Sums of squares for a spin-½ chain with XXZ, ZXX, XX and YY terms

Each site n ∈ ℤ has a spin ½, with Pauli matrices Xₙ, Yₙ, Zₙ, and

H = Σₙ [−XₙXₙ₊₁Zₙ₊₂ − ZₙXₙ₊₁Xₙ₊₂ + 0.5 XₙXₙ₊₁ + YₙYₙ₊₁].

Bound the ground-state energy per site, e, by writing H as a constant plus squares.

Bounds are rounded outwards (lower ones down, upper ones up). Gaps come from the printed numbers.

Term by term, e ≥ −3.5. Anticommuting terms do better, with a term shared among its translates where that helps: (−X₁X₂Z₃ + 0.5X₂X₃ + Y₃Y₄)² = 2.25 and (−(1/3)Z₁X₂X₃ − (1/3)Z₂X₃X₄ − (1/3)Z₃X₄X₅)² = 1/3, so e ≥ −1.5 − √(1/3) ≥ −2.078.

A square A†A has a nonnegative mean, and a Pauli string's lies in [−1, 1]. Write ≃ for equality once summed over translates.
A = 11 + Z₂ + 8Y₁Y₂ + 3X₂X₃ − 3Y₂Y₃ − X₁X₂Z₃ − Z₁X₂X₃ − 4X₂X₃Z₄ − 5Z₂X₃X₄ has A†A = 247 − 6Z₁ + 22Z₂ − 24Z₄ + 176Y₁Y₂ + 66X₂X₃ − 66Y₂Y₃ + 18Z₂Z₃ − 10X₃X₄ − 46Y₁Y₃ + 40Y₂Y₄ + 8Z₁Z₄ − 22X₁X₂Z₃ − 10X₁Z₂X₃ − 22Z₁X₂X₃ + 10Z₁Z₂Z₃ − 88X₂X₃Z₄ + 30X₂Z₃X₄ − 110Z₂X₃X₄ − 24Z₂Z₃Z₄ + 10X₁Y₂Y₃X₄ ≃ 247 − 8Z₁ + 56X₁X₂ + 110Y₁Y₂ + 18Z₁Z₂ − 6Y₁Y₃ + 8Z₁Z₄ − 110X₁X₂Z₃ + 20X₁Z₂X₃ − 132Z₁X₂X₃ − 14Z₁Z₂Z₃ + 10X₁Y₂Y₃X₄.
B = 11 + Z₃ + 3X₂X₃ + 5Y₃Y₄ − 3X₁X₂Z₃ − 4Z₁X₂X₃ − 2Z₂X₃X₄ − 2Z₃X₄X₅ has B†B = 189 − 24Z₁ + 22Z₃ − 6X₁X₂ + 66X₂X₃ + 110Y₃Y₄ − 4X₄X₅ + 24Y₁Y₃ − 66X₁X₂Z₃ − 88Z₁X₂X₃ − 44Z₂X₃X₄ + 20Z₂Z₃Z₄ − 20X₃Z₄X₅ − 44Z₃X₄X₅ + 12X₁Y₂Y₃X₄ + 12X₁X₂X₄X₅ ≃ 189 − 2Z₁ + 56X₁X₂ + 110Y₁Y₂ + 24Y₁Y₃ − 66X₁X₂Z₃ − 20X₁Z₂X₃ − 176Z₁X₂X₃ + 20Z₁Z₂Z₃ + 12X₁Y₂Y₃X₄ + 12X₁X₂X₄X₅.
C = 7 + Z₃ + 3X₃X₄ + 4Y₃Y₄ − 4X₁X₂Z₃ − 3X₂X₃Z₄ + 2Z₂X₃X₄ − 2X₃X₄Z₅ + Z₃X₄X₅ has C†C ≃ 109 + 14Z₁ + 36X₁X₂ + 56Y₁Y₂ − 24Z₁Z₂ − 16Y₁Y₃ − 8Z₁Z₄ − 126X₁X₂Z₃ − 16X₁Z₂X₃ + 42Z₁X₂X₃ − 22X₁Y₂Y₃X₄ − 8X₁X₂X₄X₅.
D = Y₂Y₃ + X₁X₂Z₃ + X₂X₃Z₄ − Z₃X₄X₅ has D†D = 4 + 2X₁Z₂X₃ − 2Z₂Z₃Z₄ − 2X₂Y₃Y₄X₅ − 2X₁X₂X₄X₅ ≃ 4 + 2X₁Z₂X₃ − 2Z₁Z₂Z₃ − 2X₁Y₂Y₃X₄ − 2X₁X₂X₄X₅.
The summand of H is then ≃ 0.00375 A†A + 0.00354 B†B + 0.0028 C†C + 0.009 D†D − 1.93651 − 0.00212 Z₁ − 0.00904 X₁X₂ + 0.0413 Y₁Y₂ − 0.0003 Z₁Z₂ − 0.01766 Y₁Y₃ − 0.0076 Z₁Z₄ − 0.00106 X₁X₂Z₃ + 0.0226 X₁Z₂X₃ + 0.00044 Z₁X₂X₃ − 0.0003 Z₁Z₂Z₃ − 0.00038 X₁Y₂Y₃X₄ − 0.00208 X₁X₂X₄X₅, so e ≥ −2.04139, after subtracting the sizes of the leftover strings.

Matrix-product states of bond dimension χ give e ≤ −1.650 (χ = 2), −1.719 (χ = 4), −1.739 (χ = 8) and −1.741 (χ = 16 to 32). From its unrounded means, the best has ⟨A†A⟩ = 28.5, ⟨B†B⟩ = 19.1, ⟨C†C⟩ = 17.6 and ⟨D†D⟩ = 1.4. With their weights these contribute 0.107 + 0.068 + 0.049 + 0.013 = 0.237 to its excess of about 0.300 over −2.04139, and the leftover strings the rest. The best product state found has −1.125, which puts the correlation energy at about 0.616. Gaps to −1.741 below are fractions of that.

A semidefinite program finds the best squares built from all strings, of limited length, in a window of sites, with leftover terms of H bounded by their size:

most factors | most sites spanned | window | strings | e ≥ | gap | time
1 | 1 | 4 | 13 | −3.5 | 286% | 0.01 s
1 | 1 | 12 | 37 | −3.5 | 286% | 0.02 s
2 | 2 | 4 | 40 | −2.163 | 69% | 0.02 s
2 | 2 | 10 | 112 | −2.021 | 45% | 0.1 s
2 | 3 | 6 | 100 | −1.938 | 32% | 0.09 s
3 | 3 | 4 | 112 | −1.938 | 32% | 0.07 s
3 | 3 | 6 | 208 | −1.926 | 30% | 0.5 s
2 | 3 | 10 | 184 | −1.885 | 23% | 0.5 s
3 | 3 | 8 | 304 | −1.827 | 14% | 4 s
3 | 4 | 6 | 397 | −1.926 | 30% | 3 s

So −1.827 ≤ e ≤ −1.741. The lower bound comes from the row (3, 3, 8), by a separate certificate that is not printed. The row (2, 3, 10) falls from −1.885 to −1.927 when the squares may not use Xₙ anywhere, −1.907 without YₙZₙ₊₁, −1.907 without ZₙYₙ₊₁, −1.907 without XₙZₙ₊₁, −1.907 without ZₙXₙ₊₁, −1.897 without XₙYₙ₊₁, −1.897 without YₙXₙ₊₁ and −1.896 without Zₙ. Other strings, which it uses no more than these, were not tested.

uncertified mean | best row's optimum | trial state
XₙXₙ₊₁Zₙ₊₂ | 0.499 | 0.467
ZₙXₙ₊₁Xₙ₊₂ | 0.499 | 0.467
XₙXₙ₊₁ | −0.290 | −0.333
YₙYₙ₊₁ | −0.683 | −0.642
Zₙ | −0.209 | −0.249
ZₙZₙ₊₁ | −0.208 | −0.209
YₙYₙ₊₂ | 0.419 | 0.375
ZₙZₙ₊₃ | 0.201 | 0.182
XₙZₙ₊₁Xₙ₊₂ | −0.481 | −0.446